A strict-correlation bound on the ground state of three electrons hopping on 6 sites of a face-centred cubic lattice

A finite lattice model has three spin-½ electrons, at most two per site. With coordinates in units of 1/√2, the sites are A (1,1,0), B (0,1,1), C (2,1,1), D (1,2,1), E (2,0,2), F (1,1,2). The Coulomb pair energy 60/r is rounded to w = 60, 42, 35 at squared distances r² = 1, 2, 3. A pair on one site has w = 180. With n_i counting the particles on site i, the Hamiltonian is Ĥ = T + W, where W is the total repulsion and T hops with amplitude −t = −15 along the bonds AB, AC, AD, BD, BF, CD, CE, CF, DF, EF. E₀ is its lowest eigenvalue.

Bounds are rounded outwards (lower ones down, upper ones up). Gaps come from the printed numbers.

The pair energies are
    A   B   C   D   E   F
A 180  60  60  60  35  42
B     180  42  60  35  60
C         180  60  60  60
D             180  35  60
E                 180  60
F                     180

Upper bounds. Without hopping, a best configuration (list of occupied sites) is ABE, with repulsion 60 + 35 + 35 = 130, so E₀ ≤ 130. A trial vector from diagonalizing 90 states of least |S_z| gives E₀ ≤ 49.30, with ⟨n⟩ = A 0.51, B 0.51, C 0.31, D 0.50, E 0.85, F 0.31 (rounding makes them total 2.99). Gaps are relative to the 80.70 that hopping gains.

Lower bounds. For any potential u, Ĥ = (T + Σ u_i n_i) + (W − Σ u_i n_i). The first part describes free fermions, and is at least the sum of its lowest filled levels, which are rounded down here. The second is classical, and is at least its minimum over the 50 configurations.
1. Take u = 0. The filled levels sum to −2·52.02 − 13.70 = −117.74. The classical minimum is 130, at ABE (tied with ADE and BDE). So E₀ ≥ 12.26 (gap 46%).
2. Take the mean field of the trial occupations, Σ_{j≠i} w_ij ⟨n_j⟩ + 90⟨n_i⟩, rounded and shifted: u = (1, 1, 13, 6, 0, 13). The filled levels sum to −2·45.47 − 11.01 = −101.95. The classical minimum is 130 − 7 = 123, at ADE (tied with AEF, BCE and BDE). So E₀ ≥ 21.05 (gap 35%).
3. Maximize over u, which is Kohn–Sham theory with the strictly correlated functional, and round: u = (9, 9, 25, 18, 0, 25). The filled levels sum to −2·35.99 − 7.09 = −79.07. The classical minimum is 162 − 59 = 103, at ACF (tied with ADE, AEF, BCE, BCF and BDE). So E₀ ≥ 23.93 (gap 31%).

Before u is rounded, mixtures of the free ground states and of the classical minima share one density, A 0.50, B 0.50, C 0.35, D 0.46, E 0.84, F 0.35 (uncertified). The determinant of the filled levels is itself a trial state, with energy at most 70.4. The gap of 25.37 has two sources: the trial vector lies 10.92 above step 3's sum of levels and 14.45 above its classical minimum. Eight of the vector's likeliest configurations are
configuration | repulsion W | Σu | W − Σu above its minimum | probability
ADE | 60 + 35 + 35 = 130 | 27 | 0 | 0.141
BDE | 60 + 35 + 35 = 130 | 27 | 0 | 0.141
ABE | 60 + 35 + 35 = 130 | 18 | 9 | 0.120
AEF | 35 + 42 + 60 = 137 | 34 | 0 | 0.085
BCE | 42 + 35 + 60 = 137 | 34 | 0 | 0.085
CDE | 60 + 60 + 35 = 155 | 43 | 9 | 0.052
DEF | 35 + 60 + 60 = 155 | 43 | 9 | 0.052
ACE | 60 + 35 + 60 = 155 | 34 | 18 | 0.049

Changing the hopping, with u optimized anew and each gap relative to that hopping's gain:
t | E₀ ≥, with u = 0 | E₀ ≥, best u | E₀ ≤ | gap
1 | 122.1 | 125.03 | 127.50 | 98.8%
3 | 106.4 | 111.83 | 120.20 | 85%
10 | 51.5 | 61.35 | 82.07 | 43%
15 | 12.2 | 23.93 | 49.30 | 31%
30 | −105.5 | −91.70 | −58.56 | 18%
100 | −654.9 | −639.21 | −597.62 | 5.7%